Four electrons on a ring with a lattice of two wells

Four electrons (ħ = m = 1) move in the continuum on a ring of circumference 8, with −4 ≤ x ≤ 4, in the potential v(x) = −0.5 cos(πx/2). They have the softened Coulomb repulsion w(r) = 2/√(r² + 1) along the chord r = (8/π)|sin(πΔx/8)|. E is the lowest singlet without flux. What does a flux Φ of half a quantum do?

Bounds, including those on w and one-electron levels, are rounded outwards (lower ones down, upper ones up). Gaps come from the printed numbers.

The lowest one-electron levels are:
Φ | orbital | free wavenumber | energy to first order in v | certified at least
0 | 1 | 0 | 0 + 0 | −0.095
0 | 2, 3 | ±(1/4)π | 0.308 + 0 ± 0.250 | 0.035, 0.530
0 | 4, 5 | ±(1/2)π | 1.234 + 0 ± 0 | 1.216, 1.311
0 | 6, 7 | ±(3/4)π | 2.776 + 0 ± 0 | 2.786, 2.791
½ | 1, 2 | ±(1/8)π | 0.077 + 0 ± 0 | −0.042, −0.042
½ | 3, 4 | ±(3/8)π | 0.694 + 0 ± 0 | 0.758, 0.758
Dropping w gives E ≥ −2 × 0.095 + 2 × 0.035 = −0.120, and w ≥ w(8/π) ≥ 0.731 for each of six pairs raises that to 4.266.

A preliminary trial state gives E ≤ 6.13. Bazley's inequality w ≥ P[P(w + c)⁻¹P]⁻¹P − c holds for any projection P and shift c > 0. If P keeps the orbital products with energy under the cutoff 6.13 + 6c, all others stay at or above 6.13, and a finite matrix gives the bound. Projected singly, the pairs in the orbitals (1,1,2,2), even or odd under exchange, would trade means for harmonic means:
pair | number | ⟨w⟩ | 1/⟨1/(w + 0.05)⟩ − 0.05
(1,1) even | 1 | 1.161 | 1.027
(1,2) odd | 3 | 1.177 − 0.370 ≈ 0.807 | 0.794
(1,2) even | 1 | 1.177 + 0.370 ≈ 1.547 | 1.453
(2,2) even | 1 | 1.203 | 1.039
First order is about −0.120 + 1.161 + 3 × 0.807 + 1.547 + 1.203 ≈ 6.212. The cutoff 6.43 keeps 176 singlets and gives 6.124. The best trial state's main configurations in the first eight orbitals have these uncertified weights.
orbitals | energy | in that matrix's lowest state | in the best trial state
(1,1,2,2) | −2 × 0.095 + 2 × 0.035 = −0.120 | 0.9558 | 0.9550
(1,2,3,4) | −0.095 + 0.035 + 0.530 + 1.216 = 1.686 | 0.0158 | 0.0160
(2,2,3,3) | 2 × 0.035 + 2 × 0.530 = 1.130 | 0.0138 | 0.0138
(1,2,2,5) | −0.095 + 2 × 0.035 + 1.311 = 1.286 | 0.0029 | 0.0029
(1,1,4,4) | −2 × 0.095 + 2 × 1.216 = 2.242 | 0.0028 | 0.0029
(1,1,2,6) | −2 × 0.095 + 0.035 + 2.786 = 2.631 | 0.0023 | 0.0024
(1,1,3,3) | −2 × 0.095 + 2 × 0.530 = 0.870 | 0.0017 | 0.0017
all others | – | 0.0049 | 0.0053

Rayleigh–Ritz gives upper bounds, and gaps are relative to w's effect, 6.25.
c | cutoff | states | lower | upper | gap | time
0.05 | 6.43 | 176 | 6.1247 | 6.1273 | 0.042% | 70 ms
0.7 | 10.33 | 455 | 6.12643 | 6.12676 | 0.0053% | 0.15 s
2 | 18.13 | 1420 | 6.126676 | 6.126706 | 0.00048% | 1.4 s
So 6.126676 ≤ E ≤ 6.126706. The trial state has ⟨Σw⟩ ≈ 6.16 and largest natural occupations 1.969, 1.950, 0.050, 0.026.

The same method encloses the other states.
state | bound without w | main orbitals and weight | lower | upper | minus E
lowest triplet at Φ = 0 | 0.375 | (1,1,2,3), 92% | 6.476319 | 6.476374 | [0.349613, 0.349698]
lowest quintet at Φ = 0 | 1.686 | (1,2,3,4), 99% | 7.4542733 | 7.4542822 | [1.3275673, 1.3276062]
lowest singlet at Φ = ½ | −0.168 | degenerate | 6.057108 | 6.057134 | [−0.069598, −0.069542]
lowest triplet at Φ = ½ | 0.632 | degenerate | 6.658060 | 6.658124 | [0.531354, 0.531448]
lowest quintet at Φ = ½ | 1.432 | degenerate | 7.1940552 | 7.1940637 | [1.0673492, 1.0673877]
The flux lowers the ground state by between 0.069542 and 0.069598. The ground state is a singlet at both fluxes.

Other repulsions give:
w | ground state at Φ = 0 | at Φ = ½ | shift
0.2/√(r² + 1) | singlet [0.51347, 0.51349] | singlet [0.46408, 0.46410] | [−0.04941, −0.04937]
0.5/√(r² + 1) | singlet [1.45855, 1.45860] | singlet [1.40658, 1.40663] | [−0.05202, −0.05192]
1/√(r² + 1) | singlet [3.02498, 3.02509] | singlet [2.96793, 2.96803] | [−0.05716, −0.05695]
3/√(r² + 1) | singlet [9.18786, 9.18813] | singlet [9.10394, 9.10415] | [−0.08419, −0.08371]